Raising a lower bound with T1 and T2 operators, a few at a time: 6 electrons in 5 orbitals of thiozone with its S1–S2–S3 angle at 120°

Thiozone (S₃, SMILES S=S=S, with its heavy atoms numbered from the left), with its S1–S2–S3 angle set to 120°. Bond lengths in Å: S1–S2, S2–S3 1.93. We keep 6 electrons in 5 atom-centred combinations of RHF/6-31G* orbitals, and freeze the other 42. They are 1 = sp(S1→S2), 2 = sp(S2→S1), 3 = p(S1), 4 = p(S2), 5 = p(S3).

Let a_p and b_p remove an up and a down electron from orbital p, and E_pq = a_p†a_q + b_p†b_q. Then H = Σ h_pq E_pq + ½ Σ (pq|rs) (E_pq E_rs − δ_qr E_ps) is defined by these rounded integrals, with h_pq = h_qp and (pq|rs) = (qp|rs) = (rs|pq). Any others are set to zero. That can drop small repulsion integrals, apart from their mean field, which we add to h. With that and the rounding, this H is only a model of the active space. Energies are in millihartree.
h11 = −2161, h22 = −2418, h33 = −1882, h44 = −2123, h55 = −1563, h12 = −466, h34 = −102, h35 = 6, h45 = −73
(11|11) = 558, (11|22) = 387, (11|33) = 447, (11|44) = 290, (11|55) = 175, (22|22) = 613, (22|33) = 300, (22|44) = 468, (22|55) = 237, (33|33) = 472, (33|44) = 248, (33|55) = 155, (44|44) = 494, (44|55) = 248, (55|55) = 472
(12|12) = 23, (13|13) = 39, (14|14) = 3, (23|23) = 4, (24|24) = 45, (34|34) = 4, (45|45) = 4
(11|12) = 45, (11|34) = 11, (11|35) = 3, (11|45) = −4, (22|12) = 54, (22|34) = 11, (22|35) = −2, (22|45) = −6, (33|12) = 17, (33|34) = 4, (33|35) = 4, (33|45) = −3, (44|12) = 19, (44|35) = −2, (55|34) = −3, (55|35) = 4, (55|45) = 4
(12|34) = 7, (13|14) = 6, (13|23) = 3, (13|24) = 12, (13|25) = −2, (14|23) = 3, (14|24) = 4, (23|24) = 8, (24|25) = −5

E₀ is the lowest energy of this finite-basis H for N↑ = 3 up and N↓ = 3 down electrons. Write u_p = a_p†a_p and d_p = b_p†b_p for the occupations. ⟨H⟩ is linear in the moments, the expectation values of normal-ordered products, which make up the reduced density matrices (RDMs). As H is real, we can take the state to be real, so that a product and its adjoint have the same moment. We also average every state over exchanging up and down, so that ⟨d1⟩ = ⟨u1⟩ and so on. Minimizing ⟨H⟩ over all values of the moments that meet a chosen set of necessary conditions is a semidefinite program, and gives a lower bound (the variational 2-RDM method, or bootstrap).

The N-representability conditions that we impose are:
- Sum rules: ⟨(N↑ − 3)X⟩ = ⟨(N↓ − 3)X⟩ = 0, where X is 1, a_p†a_q or b_p†b_q.
- The square O†O has ⟨O†O⟩ ≥ 0 for every real combination O of the operators in a chosen basis, so that their moment matrix ⟨A†B⟩ is positive semidefinite. It has a block for each way of changing N↑ and N↓, up to exchanging them: a†a (with b†b and 1), a†b, aa, ba, a†a†, a†b†, a and a†. Complete blocks give the P (pair), Q (hole pair) and G (particle–hole) conditions.

For a cubic operator O, the three-body terms cancel in the anticommutator {O†, O} = O†O + OO†, which we take as its square. So ⟨{O†, O}⟩ ≥ 0 is one more condition on the same moments (Erdahl). Cubic operators in the basis get blocks of their own, with entries ⟨{A†, B}⟩. The blocks are a†aa (with b†ba) and b†aa, which if complete give the T2 condition, and aaa and baa, which give T1.

This H is small enough to diagonalize, so we do that first. To make a trial state, we take the main kets of the exact lowest state, and optimize and round their amplitudes. This trial state, which we don't normalize, gives an upper bound. In its kets, pq creates the singlet pair a_p†b_q† + a_q†b_p†, and pp creates a_p†b_p†.
ψ = 200|12 35 44⟩ + 174|11 35 44⟩ − 169|22 33 45⟩ + 169|22 35 44⟩ − 155|12 34 55⟩ − 146|12 33 45⟩ − 141|22 34 55⟩ − 135|22 33 55⟩ − 122|11 34 55⟩ − 107|12 33 55⟩ − 96|11 33 45⟩ − 76|11 44 55⟩ − 71|12 44 55⟩ − 67|11 33 55⟩ − 66|22 33 44⟩ − 61|12 33 44⟩ − 51|22 44 55⟩ − 44|11 33 44⟩ − 12|13 24 55⟩ + 10|11 22 55⟩ + 8|11 22 45⟩ + 8|13 25 44⟩ − 6|11 22 35⟩ − 4|15 24 33⟩ + 3|33 44 55⟩
Its energy is U ≈ −8390.830, and its correlation energy, counted from the determinant of its most occupied natural orbitals, is 57. The orbitals hold 0.91, 1.09, 1.30, 1.39 and 1.31 electrons. By the gap we mean U minus the lower bound, and by a gain or loss a rise or fall of the lower bound. We also use E₀ to judge our progress and decide when to stop.

We start with every linear and quadratic operator in the basis. The bound is then −8392.358.

At each step we look for single operators or small groups that would rule out the current minimizer, and shortlist them, mainly by cheap estimates that use ψ. We try each candidate by solving again, and keep the one that raises the bound most per operator. Those that we show or work through are picked afterwards: the winner, and a sample that favours large gains and violations. Choices are made before rounding, and ties or very near ties are broken arbitrarily. Gains, losses and computed bounds follow from the rounded gaps, so a very small gain or loss shows as zero. Moments, matrix entries, weights and other diagnostics are each rounded from unrounded values, so they can disagree in the last digits, or show as zero when small. Numbers are computed in floating point unless they are called proved. Proved bounds are rounded outwards, and the windows between them come from the printed numbers, as do percentages. By the minimizer we mean the optimal moments, taken near their analytic centre if they aren't unique.

The dual solution is a certificate: it writes ⟨H⟩ as the bound plus nonnegative terms, such as weighted squares. A term's slack is its value in ψ, so the slacks add up to the gap and show where the bound, or ψ, falls short. In a tight certificate, an operator's square can therefore have a large weight only if the operator nearly annihilates ψ. A certificate's split into squares isn't unique, so squares that we quote in different places can come from different splits.

Step 1. The gap is 1.528. We try 12 candidates, and show 5.
Terms with most slack, taking at most one from each block: the square of u1 + d1 + 0.81 u3 − 2.45 + … with weight 208 has 0.30; the square of a5†b1 + 0.75 a4†b2 + 0.66 a3†b1 − 0.62 a5†b2 + … with weight 27 has 0.11.
Gains from some candidates: b3†a2a1 and b5†a2a1 → 0.127; b3†a4a3, b4†a4a3 and b4†a5a3 → 0.025; b4†a2a1 and b5†a2a1 → 0.133; b5†a2a1 → 0.031; b5a4a3 and b5a5a3 → 0.062.
A larger group can help where its members can't. So when progress is slow, we may also add many of a block's operators at once, and repeatedly drop those that the certificate needs least. Of the groups along the way that are small enough for one step (never over 14) and keep over 15% of the gain that the pruning starts with, we take the one that gains most per operator. Blocks that are hardly violated or lack fewer than four operators are left out. A dash means that the operators added gain too little to be worth pruning, or that pruning left no such group. In block a†aa the pruning starts from only 64 of the missing operators.
block | lowest eigenvalue if complete | missing operators | gain from all | group left by pruning | its gain | per operator
a†aa | −0.0056 | 175 | 1.471 | – | – | –
b†aa | −0.0031 | 50 | 1.174 | b1†a4a1, b1†a5a1, b1†a5a2, b2†a3a1, b2†a4a1, b2†a3a2, b2†a4a2, b2†a5a2, b3†a2a1, b3†a4a3, b3†a5a4, b4†a2a1, b4†a4a3, b4†a5a3 | 0.508 | 0.036
baa | −0.0039 | 50 | 0.827 | b1a2a1, b2a2a1, b4a4a1, b3a3a2, b1a4a3, b2a4a3, b1a5a3, b2a5a3, b3a5a4, b4a5a4, b5a5a4 | 0.171 | 0.016
We keep b4†a2a1 and b5†a2a1.

If a square averages to −v at the minimizer, forcing it up to zero should raise the bound by about kv²/2, where k is its stiffness. A new operator often gains more than that, since it allows other squares too. One extra solve gives the stiffness of every square: 1/k = gᵀ(∇²Φ)⁻¹g, where g is the gradient of that average with respect to the independent moments, and Φ = −μ Σ log det is the interior-point solver's barrier, summed over the blocks and scalar inequalities, at the central path's point with μ = gap/200.

Step 2. The gap is 1.395. We try 20 candidates, and show 7.
The minimizer has ⟨u1d5⟩ = 0.3042 (0.3015 in ψ) and ⟨d1a4†a5⟩ = 0.1241 (0.1255 in ψ; coefficient −16 in ⟨H⟩, counting every term with this moment). For A = b5†a2a1, B = b4†a2a1 and C = b2†a4a1,
⟨{A†, A}⟩ = ⟨u5⟩ + ⟨u1u2⟩ − ⟨u1d5⟩ − ⟨u2d5⟩ = 0.000244
⟨{A†, B}⟩ = ⟨a4†a5⟩ − ⟨d1a4†a5⟩ − ⟨d2a4†a5⟩ = 0.000474, ⟨{B†, B}⟩ = ⟨u4⟩ + ⟨u1u2⟩ − ⟨u1d4⟩ − ⟨u2d4⟩ = 0.00092
⟨{A†, C}⟩ = −⟨a2†b2†b5a4⟩ = 0.0002, ⟨{B†, C}⟩ = −⟨a2†b2†b4a4⟩ = 0.0074, ⟨{C†, C}⟩ = ⟨u2⟩ + ⟨u1u4⟩ − ⟨u1d2⟩ − ⟨u2d4⟩ = 0.24
So O = A − 0.6B + 0.02C has ⟨{O†, O}⟩ = −0.000067, against 0.00047 in ψ.
Adding b2†a4a1 would give the enlarged matrix the lowest eigenvalue −0.000051, whose eigenvector's square has stiffness 1800000, which suggests a gain of 0.002. It gains 0.007.
Other candidates:
add | lowest eigenvector of the enlarged matrix | eigenvalue −v | eigenvector's square in ψ | k | kv²/2 | gain
b1†a4a1 | 0.8 b5†a2a1 − 0.6 b4†a2a1 − 0.02 b1†a4a1 | −0.000091 | 0.00043 | 1400000 | 0.006 | 0.011
b1†a3a2 | 0.8 b5†a2a1 − 0.6 b4†a2a1 − 0.024 b1†a3a2 | −0.00013 | 0.00041 | 930000 | 0.008 | 0.014
b2†a3a2 | 0.8 b5†a2a1 − 0.6 b4†a2a1 + 0.018 b2†a3a2 | −0.000071 | 0.00029 | 1400000 | 0.004 | 0.009
b3†a2a1 | 0.6 b3†a2a1 + 0.6 b5†a2a1 − 0.5 b4†a2a1 | −0.0011 | 0.00041 | 77000 | 0.047 | 0.063
b3a2a1, b4a2a1 | 0.8 b4a2a1 + 0.7 b3a2a1 | −0.00050 | 0.00066 | 150000 | 0.019 | 0.015
b3a2a1, b4a2a1, b1a4a1 | 0.7 b3a2a1 + 0.7 b4a2a1 − 0.03 b1a4a1 | −0.00071 | 0.00055 | 160000 | 0.040 | 0.031
We keep b3†a2a1, which takes two electrons from sp(S1→S2) and sp(S2→S1) and puts one into p(S1). The new certificate has b3†a2a1 in the square of b5†a2a1 − 0.4 b4†a2a1 + 0.35 b3†a2a1, with weight 120, and its cross terms with b3†a2a1 supply 34 of the coefficient 44 of ⟨d2a3†a4⟩ in ⟨H⟩.

Step 3. The gap is 1.332. We try 30 candidates, and show 4.
Slack in each block or other part of the certificate, leaving out any that rounds to zero: a†a 0.73, a†b 0.13, ba 0.07, a†a† 0.16, a†b† 0.18, b†aa 0.06.
Gains from some candidates: b1†a5a2 → 0.004; b3†a3a1, b3†a3a2, b4†a3a2, b5†a3a1 and b5†a3a2 → 0.080; b3†a4a3 and b3†a5a4 → 0.002; b3a2a1 and b1a3a2 → 0.020.
We again add many operators at once and prune them. In block a†aa the pruning starts from only 64 of the missing operators.
block | lowest eigenvalue if complete | missing operators | gain from all | group left by pruning | its gain | per operator
a†aa | −0.0040 | 175 | 1.275 | – | – | –
b†aa | −0.0025 | 47 | 0.978 | b1†a4a1, b1†a5a1, b1†a5a2, b2†a3a1, b2†a4a1, b2†a3a2, b2†a4a2, b2†a5a2, b3†a4a3, b3†a5a4, b4†a4a3, b4†a5a3 | 0.400 | 0.033
baa | −0.0022 | 50 | 0.631 | – | – | –
We keep b1†a4a1, b1†a5a1, b1†a5a2, b2†a3a1, b2†a4a1, b2†a3a2, b2†a4a2, b2†a5a2, b3†a4a3, b3†a5a4, b4†a4a3 and b4†a5a3.

Step 4. The gap is 0.932. We try 13 candidates, and show 7.
Slack by part: a†a 0.52, a†b 0.05, ba 0.04, a†a† 0.09, a†b† 0.13, b†aa 0.10.
Terms with most slack: the square of u1 + d1 + 0.85 u3 − 2.78 + … with weight 214 has 0.31.
The minimizer has ⟨a1†b2†b1a2⟩ = 0.2757 (0.2741 in ψ; coefficient 46 in ⟨H⟩) and ⟨a1†b2†b3a5⟩ = −0.0028 (−0.0018 in ψ; coefficient 0 in ⟨H⟩). For A = b5†a2a1, B = b2†a3a2, C = b1†a3a1 and D = b3†a2a1,
⟨{A†, A}⟩ = ⟨u5⟩ + ⟨u1u2⟩ − ⟨u1d5⟩ − ⟨u2d5⟩ = 0.00022
⟨{A†, B}⟩ = ⟨a1†b2†b5a3⟩ = −0.002462, ⟨{B†, B}⟩ = ⟨u2⟩ + ⟨u2u3⟩ − ⟨u2d2⟩ − ⟨u2d3⟩ = 0.26384
⟨{A†, C}⟩ = −⟨a1†b2†b3a5⟩ = 0.002823, ⟨{B†, C}⟩ = −⟨a1†b2†b1a2⟩ = −0.275715, ⟨{C†, C}⟩ = ⟨u1⟩ + ⟨u1u3⟩ − ⟨u1d1⟩ − ⟨u1d3⟩ = 0.28848
⟨{A†, D}⟩ = ⟨a3†a5⟩ − ⟨d1a3†a5⟩ − ⟨d2a3†a5⟩ = −0.000122, ⟨{B†, D}⟩ = ⟨a1†b2†b3a3⟩ = 0.00599, ⟨{C†, D}⟩ = −⟨a1†b2†b3a3⟩ = −0.00599, ⟨{D†, D}⟩ = ⟨u3⟩ + ⟨u1u2⟩ − ⟨u1d3⟩ − ⟨u2d3⟩ = 0.00061
So O = A − 0.88B − 0.84C + 0.6D has ⟨{O†, O}⟩ = −0.00015, against 0.00044 in ψ.
Adding b1†a3a1 would give eigenvalue −0.00020 and stiffness 590000, so we expect 0.012. It gains 0.015.
Other candidates:
add | eigenvector | −v | in ψ | k | kv²/2 | gain
b1†a4a2 | 0.5 b4†a2a1 − 0.4 b3†a5a4 − 0.4 b4†a4a3 − 0.3 b1†a4a2 + … | −0.00053 | 0.00040 | 230000 | 0.032 | 0.032
b2†a5a1 | 0.6 b3†a5a4 + 0.3 b4†a5a3 + 0.3 b1†a5a2 + 0.2 b2†a5a1 + … | −0.00035 | 0.00047 | 200000 | 0.012 | 0.024
b3†a5a3 | 0.7 b3†a5a3 − 0.4 b3†a4a3 + 0.3 b1†a4a1 + 0.2 b3†a2a1 + … | −0.0011 | 0.00017 | 100000 | 0.061 | 0.070
b4†a5a4 | 0.7 b4†a5a4 + 0.6 b3†a5a4 + 0.3 b1†a5a1 + 0.3 b2†a5a2 + … | −0.00039 | 0.00010 | 210000 | 0.016 | 0.017
b5†a4a3 | 0.7 b5†a4a3 + 0.4 b4†a2a1 + 0.4 b1†a4a1 + 0.3 b2†a4a2 + … | −0.00027 | 0.00013 | 270000 | 0.010 | 0.019
b5†a5a3 | 0.6 b4†a4a3 + 0.5 b5†a5a3 + 0.4 b5†a2a1 + 0.3 b1†a5a1 + … | −0.00013 | 0.00028 | 230000 | 0.002 | 0.004
We keep b3†a5a3, which takes two electrons from p(S1) and p(S3) and puts one into p(S1). To see why b4†a5a3 and b3†a5a3 go together, note that b4†a5a3|12 33 55⟩ = −b3†a5a3|12 34 55⟩. These kets have amplitudes −107 and −155 in ψ, so they cancel in b4†a5a3 + 0.69 b3†a5a3. Its square averages to 0.0033 in ψ, against 0.069 for b4†a5a3 alone. The new certificate has b3†a5a3 in the square of b3†a2a1 + 0.53 b3†a5a3 + 0.46 b4†a5a3 + 0.44 b5†a2a1 + …, with weight 122.

Step 5. The gap is 0.862. We try 13 candidates, and show 8.
The minimizer has ⟨a2†b3†b2a3⟩ = 0.014 (0.010 in ψ; coefficient 8 in ⟨H⟩) and ⟨a3†b4†b3a4⟩ = 0.1210 (0.1186 in ψ; coefficient 8 in ⟨H⟩). For A = b3†a5a3, B = b4†a5a4, C = b1†a5a1 and D = b2†a5a2,
⟨{A†, A}⟩ = ⟨u3⟩ + ⟨u3u5⟩ − ⟨u3d3⟩ − ⟨u3d5⟩ = 0.12174
⟨{A†, B}⟩ = −⟨a3†b4†b3a4⟩ = −0.12102, ⟨{B†, B}⟩ = ⟨u4⟩ + ⟨u4u5⟩ − ⟨u4d4⟩ − ⟨u4d5⟩ = 0.12091
⟨{A†, C}⟩ = −⟨a1†b3†b1a3⟩ = 0.01319, ⟨{B†, C}⟩ = −⟨a1†b4†b1a4⟩ = −0.00887, ⟨{C†, C}⟩ = ⟨u1⟩ + ⟨u1u5⟩ − ⟨u1d1⟩ − ⟨u1d5⟩ = 0.27231
⟨{A†, D}⟩ = −⟨a2†b3†b2a3⟩ = −0.01408, ⟨{B†, D}⟩ = −⟨a2†b4†b2a4⟩ = 0.00851, ⟨{C†, D}⟩ = −⟨a1†b2†b1a2⟩ = −0.27545, ⟨{D†, D}⟩ = ⟨u2⟩ + ⟨u2u5⟩ − ⟨u2d2⟩ − ⟨u2d5⟩ = 0.27987
So O = A + B + 0.7C + 0.7D has ⟨{O†, O}⟩ = −0.00051, against 0.00010 in ψ.
Adding b4†a5a4 would give eigenvalue −0.00037 and stiffness 270000, so we expect 0.018. It gains 0.026.
Other candidates:
add | eigenvector | −v | in ψ | k | kv²/2 | gain
b1†a3a1 | 0.5 b2†a3a2 + 0.5 b1†a3a1 − 0.4 b3†a2a1 − 0.4 b5†a2a1 + … | −0.00015 | 0.000092 | 1200000 | 0.014 | 0.016
b1†a3a1, b1†a3a2, b1†a4a2 | 0.5 b4†a2a1 − 0.4 b2†a3a2 − 0.3 b1†a3a2 − 0.3 b4†a4a3 + … | −0.0010 | 0.00038 | 130000 | 0.065 | 0.110
b1†a3a2 | 0.5 b4†a2a1 + 0.4 b5†a2a1 − 0.4 b1†a3a2 − 0.3 b2†a3a1 + … | −0.00050 | 0.00060 | 86000 | 0.011 | 0.012
b1†a3a2, b1†a4a2 | 0.6 b4†a2a1 − 0.3 b1†a3a2 − 0.3 b4†a4a3 + 0.3 b4†a5a3 + … | −0.00085 | 0.00048 | 110000 | 0.040 | 0.054
b1†a4a2 | 0.5 b4†a2a1 + 0.4 b3†a2a1 − 0.4 b4†a4a3 − 0.2 b1†a4a2 + … | −0.00033 | 0.00037 | 180000 | 0.010 | 0.012
b2†a5a1 | 0.7 b3†a5a4 − 0.4 b3†a2a1 − 0.3 b3†a4a3 + 0.2 b2†a5a1 + … | −0.00033 | 0.00037 | 230000 | 0.013 | 0.026
b5†a5a3 | 0.5 b3†a2a1 − 0.5 b4†a4a3 − 0.4 b5†a5a3 + 0.3 b5†a2a1 + … | −0.000070 | 0.000086 | 740000 | 0.002 | 0.006
We keep b1†a3a1, b1†a3a2 and b1†a4a2. Note that b2†a3a2|12 33 45⟩ = −b1†a3a1|12 33 45⟩. So this ket of ψ is annihilated by b2†a3a2 + b1†a3a1. Its square averages to 0.0007 in ψ, against 0.26 for b2†a3a2 alone. The new certificate has b1†a3a1 in the square of b2†a3a2 − 0.8 b4†a2a1 + 0.75 b1†a3a1 + 0.36 b1†a3a2 + …, with weight 69, and its cross terms with b1†a3a1 supply 37 of the coefficient 56 of ⟨u3a1†a2⟩ in ⟨H⟩.

Step 6. The gap is 0.752. We try 7 candidates, and show 4.
add | eigenvector | −v | in ψ | k | kv²/2 | gain
b2†a5a1 | 0.6 b3†a5a4 + 0.3 b1†a5a2 − 0.3 b3†a4a3 + 0.3 b2†a5a1 + … | −0.00044 | 0.00026 | 230000 | 0.022 | 0.042
b5†a4a3 | 0.6 b5†a4a3 + 0.4 b4†a5a3 + 0.3 b5†a2a1 + 0.3 b3†a2a1 + … | −0.00012 | 0.000073 | 540000 | 0.004 | 0.011
b5†a5a3 | 0.5 b5†a5a3 + 0.5 b4†a4a3 − 0.4 b4†a2a1 + 0.2 b2†a4a2 + … | −0.00020 | 0.00012 | 170000 | 0.003 | 0.008
b5†a5a4 | 0.4 b5†a5a4 − 0.4 b3†a4a3 − 0.4 b2†a5a2 − 0.4 b1†a5a1 + … | −0.000088 | 0.000053 | 190000 | 0.001 | 0.004
We keep b2†a5a1, which takes two electrons from sp(S1→S2) and p(S3) and puts one into sp(S2→S1). The new certificate has b2†a5a1 in the square of b3†a5a4 − 0.53 b3†a4a3 + 0.39 b4†a2a1 − 0.22 b2†a4a1 + 0.19 b2†a5a1 + …, with weight 161, and its cross terms with b2†a5a1 supply −13 of the coefficient −16 of ⟨u1a4†a5⟩ in ⟨H⟩.

Step 7. The gap is 0.710. We try 7 candidates, and show 5.
The minimizer has ⟨a3†b4†b3a4⟩ = 0.1208 (0.1186 in ψ; coefficient 8 in ⟨H⟩) and ⟨a2†b3†b2a3⟩ = 0.0124 (0.0104 in ψ; coefficient 8 in ⟨H⟩). For A = b3†a5a3, B = b4†a5a4, C = b1†a5a1 and D = b2†a5a2,
⟨{A†, A}⟩ = ⟨u3⟩ + ⟨u3u5⟩ − ⟨u3d3⟩ − ⟨u3d5⟩ = 0.12144
⟨{A†, B}⟩ = −⟨a3†b4†b3a4⟩ = −0.120763, ⟨{B†, B}⟩ = ⟨u4⟩ + ⟨u4u5⟩ − ⟨u4d4⟩ − ⟨u4d5⟩ = 0.12102
⟨{A†, C}⟩ = −⟨a1†b3†b1a3⟩ = 0.011684, ⟨{B†, C}⟩ = −⟨a1†b4†b1a4⟩ = −0.008086, ⟨{C†, C}⟩ = ⟨u1⟩ + ⟨u1u5⟩ − ⟨u1d1⟩ − ⟨u1d5⟩ = 0.27250
⟨{A†, D}⟩ = −⟨a2†b3†b2a3⟩ = −0.012410, ⟨{B†, D}⟩ = −⟨a2†b4†b2a4⟩ = 0.007622, ⟨{C†, D}⟩ = −⟨a1†b2†b1a2⟩ = −0.27506, ⟨{D†, D}⟩ = ⟨u2⟩ + ⟨u2u5⟩ − ⟨u2d2⟩ − ⟨u2d5⟩ = 0.27882
So O = A + B + 0.9C + 0.9D has ⟨{O†, O}⟩ = −0.00024, against 0.000011 in ψ.
Adding b4†a5a4 would give eigenvalue −0.00023 and stiffness 310000, so we expect 0.008. It gains 0.019.
Other candidates:
add | eigenvector | −v | in ψ | k | kv²/2 | gain
b5†a4a3 | 0.6 b5†a4a3 + 0.5 b5†a2a1 + 0.3 b4†a2a1 − 0.3 b2†a3a2 + … | −0.00011 | 0.000054 | 760000 | 0.005 | 0.007
b5†a5a3 | 0.5 b5†a5a3 + 0.5 b4†a4a3 − 0.4 b4†a2a1 − 0.3 b5†a2a1 + … | −0.00015 | 0.00013 | 190000 | 0.002 | 0.007
b5†a5a4 | 0.5 b3†a4a3 − 0.4 b5†a5a4 + 0.4 b2†a5a2 + 0.3 b1†a5a1 + … | −0.000085 | 0.000064 | 170000 | 0.001 | 0.003
b1a2a1, b2a2a1, b3a3a2 | 0.7 b1a2a1 − 0.7 b2a2a1 − 0.04 b3a3a2 | −0.0000073 | 0.00018 | 400000 | <0.001 | 0.000
We keep b4†a5a4, which takes two electrons from p(S2) and p(S3) and puts one into p(S2). Note that b4†a5a4|12 34 55⟩ = −b3†a5a3|12 34 55⟩. So this ket of ψ is annihilated by b4†a5a4 + b3†a5a3. Its square averages to 0.0011 in ψ, against 0.12 for b4†a5a4 alone. The new certificate has b4†a5a4 in the square of b4†a5a4 + 0.73 b3†a5a4 + 0.71 b2†a5a2 + 0.45 b3†a5a3 + …, with weight 73.

Step 8. The gap is 0.691. We try 7 candidates, and show 4.
Terms with most slack: the square of u1 + d1 + u3 − 2.99 + … with weight 156 has 0.31.
add | eigenvector | −v | in ψ | k | kv²/2 | gain
b5†a4a3 | 0.6 b5†a4a3 + 0.6 b5†a2a1 + 0.2 b4†a2a1 − 0.2 b3†a5a4 + … | −0.000085 | 0.000083 | 1200000 | 0.004 | 0.014
b5†a5a3 | 0.5 b5†a5a3 + 0.5 b4†a4a3 − 0.3 b4†a2a1 + 0.3 b2†a3a2 + … | −0.00035 | 0.00016 | 120000 | 0.007 | 0.018
b5†a5a4 | 0.6 b5†a5a4 − 0.5 b3†a4a3 + 0.3 b2†a4a1 + 0.3 b3†a2a1 + … | −0.00030 | 0.000085 | 100000 | 0.005 | 0.012
b1a2a1, b2a2a1, b3a3a2 | 0.7 b1a2a1 − 0.7 b2a2a1 − 0.04 b3a3a2 | −0.000028 | 0.00018 | 430000 | <0.001 | 0.001
We keep b5†a5a3, which takes two electrons from p(S1) and p(S3) and puts one into p(S3). Note that b4†a5a3|12 33 55⟩ = −b5†a5a3|12 33 45⟩. These kets have amplitudes −107 and −146 in ψ, so they cancel in b4†a5a3 + 0.73 b5†a5a3. Its square averages to 0.00053 in ψ, against 0.069 for b4†a5a3 alone. The new certificate has b5†a5a3 in the square of b4†a2a1 − 0.57 b1†a5a1 − 0.56 b2†a5a2 − 0.55 b5†a5a3 − 0.53 b4†a5a3 + …, with weight 106.

Step 9. The gap is 0.673. We try 6 candidates, and show 2.
Gains from some candidates: b5†a4a3 → 0.014; b5†a5a4 → 0.007.
We again add many operators at once and prune them. In block a†aa the pruning starts from only 64 of the missing operators.
block | lowest eigenvalue if complete | missing operators | gain from all | group left by pruning | its gain | per operator
a†aa | −0.0024 | 175 | 0.616 | – | – | –
b†aa | −0.0011 | 28 | 0.319 | b1†a2a1, b2†a2a1, b3†a3a1, b3†a4a1, b3†a5a1, b4†a3a1, b4†a5a1, b4†a3a2, b4†a5a2, b5†a3a1, b5†a4a1, b5†a3a2, b5†a4a2, b5†a5a2 | 0.188 | 0.013
baa | −0.00073 | 50 | 0.138 | b1a2a1, b2a2a1, b4a4a1, b4a5a1, b3a3a2, b5a3a2, b3a4a2, b3a5a2 | 0.046 | 0.0058
We keep b5†a4a3, which takes two electrons from p(S1) and p(S2) and puts one into p(S3).

Step 10. The gap is 0.659. We try 5 candidates, and show 1.
Gains from some candidates: b5†a5a4 → 0.007.
We again add many operators at once and prune them. In block a†aa the pruning starts from only 64 of the missing operators.
block | lowest eigenvalue if complete | missing operators | gain from all | group left by pruning | its gain | per operator
a†aa | −0.0024 | 175 | 0.602 | – | – | –
b†aa | −0.0011 | 27 | 0.305 | b1†a2a1, b2†a2a1, b3†a3a1, b3†a4a1, b3†a5a1, b4†a3a1, b4†a5a1, b4†a3a2, b4†a5a2, b5†a3a1, b5†a4a1, b5†a3a2, b5†a4a2 | 0.163 | 0.013
baa | −0.00064 | 50 | 0.137 | b1a2a1, b2a2a1, b4a4a1, b4a5a1, b3a3a2, b4a3a2, b3a4a2 | 0.051 | 0.0073
We keep b1†a2a1, b2†a2a1, b3†a3a1, b3†a4a1, b3†a5a1, b4†a3a1, b4†a5a1, b4†a3a2, b4†a5a2, b5†a3a1, b5†a4a1, b5†a3a2 and b5†a4a2.

At step 5 we also tried adding many operators at once and pruning them, but got no better small group. With 36 operators added, the bound is −8391.326 and the gap is 0.496. We stop here to keep the program small.

To judge what completing one block would gain, we can add up kv²/2 over the negative eigenvectors that it would have at the last minimizer:
block | lowest eigenvalue | Σ kv²/2 | gain
a†aa | −0.0015 | 0.93 | 0.439
b†aa | −0.00061 | 0.087 | 0.142
aaa | 0 | 0 | 0.000
baa | −0.00083 | 0.10 | 0.107
Completing every cubic block would leave a gap of 0.057.

A cheaper search takes the candidate with the highest score per operator at each step, without trying the others. Let −v be the lowest eigenvalue that the candidate's block would have at the minimizer, and s the average in ψ of that eigenvector's square. From the same start, each score picks up to 15 operators, and stops sooner if it finds no candidate that fits. These are its picks, and the gap after each:
By the violation v: b5a4a3 and b5a5a3 → 1.466; b3†a2a1, b4†a2a1 and b5†a2a1 → 1.332; b2a3a1, b1a4a1, b2a4a1 and b2a3a2 → 1.321; b3a2a1 → 1.290; b1a3a2 → 1.235; b4a2a1 → 1.220; b1a3a1 → 1.199; b1a4a2 → 1.184; b2a5a1 → 1.169.
By the relative violation v/(v + s): b5†a2a1 → 1.497; b4†a2a1 → 1.395; b3†a2a1 → 1.332; b3a2a1 and b1a3a2 → 1.312; b2a3a1 → 1.289; b4a2a1 → 1.282; b2a3a2 → 1.249; b1a3a1 → 1.227; b2a5a2 → 1.221; b2a4a2 → 1.213; b1a4a1 → 1.199; b1a5a1 → 1.188; b1†a4a1 and b2†a3a2 → 1.162.
By their product v²/(v + s): b4†a2a1 and b5†a2a1 → 1.395; b3†a2a1 → 1.332; b3a2a1 and b1a3a2 → 1.312; b2a3a1 → 1.289; b4a2a1, b1a3a1 and b2a3a2 → 1.227; b1a4a1, b2a4a1, b5a4a3 and b5a5a3 → 1.199; b1a4a2 → 1.184; b2a4a2 → 1.173.
By the estimate kv²/2, capped at gap × v/(v + s): b4†a2a1 and b5†a2a1 → 1.395; b3†a2a1 → 1.332; b3a2a1 and b1a3a2 → 1.312; b2a3a1 → 1.289; b4a2a1, b1a3a1 and b2a3a2 → 1.227; b1a4a1, b2a4a1, b5a4a3 and b5a5a3 → 1.199; b1a4a2 → 1.184; b2a5a1 → 1.169.
The search above, which also added many operators at once and pruned them, left 0.932 after 15 operators.

The sum-of-squares certificate for the conditions that we chose, rounded to rational numbers and verified in exact arithmetic, proves E₀ ≥ −8391.327. These are some of its main squares:
weight | operator | slack
218 | b5†a2a1 − 0.47 b4†a5a3 + 0.37 b5†a4a3 + 0.35 b4†a4a3 + … | 0.03
152 | b3†a5a4 + 0.56 b4†a5a4 + 0.45 b2†a3a2 + 0.38 b1†a3a1 + … | 0.01
119 | b4†a2a1 − 0.35 b2†a3a2 + 0.33 b3†a5a3 − 0.28 b1†a3a1 + … | 0.02
115 | b1†a4a1 + 0.88 b2†a4a2 − 0.64 b2†a5a2 − 0.61 b1†a5a1 + … | 0.01
90 | b5†a3a2 − 0.75 b5†a4a1 − 0.63 b2†a2a1 − 0.4 b4†a5a1 + … | 0.03
61 | b4†a3a2 + 0.86 b3†a5a1 + 0.75 b5†a3a1 + 0.73 b4†a5a2 + … | 0.02
Note that (b5†a3a1)†|22 34 55⟩ = (b4†a3a2)†|12 35 44⟩. These kets have amplitudes −141 and 200 in ψ, so they cancel in the adjoint of b5†a3a1 + 0.7 b4†a3a2. Its square averages to 0.036 in ψ, against 0.13 for b5†a3a1 alone.

With the trial state, we have proved −8391.327 ≤ E₀ ≤ −8390.829, a window of 0.498, or 0.87% of ψ's correlation energy. Our earlier diagonalization gave E₀ ≈ −8390.856, so the lower bound is off by 0.471 and the upper by 0.027.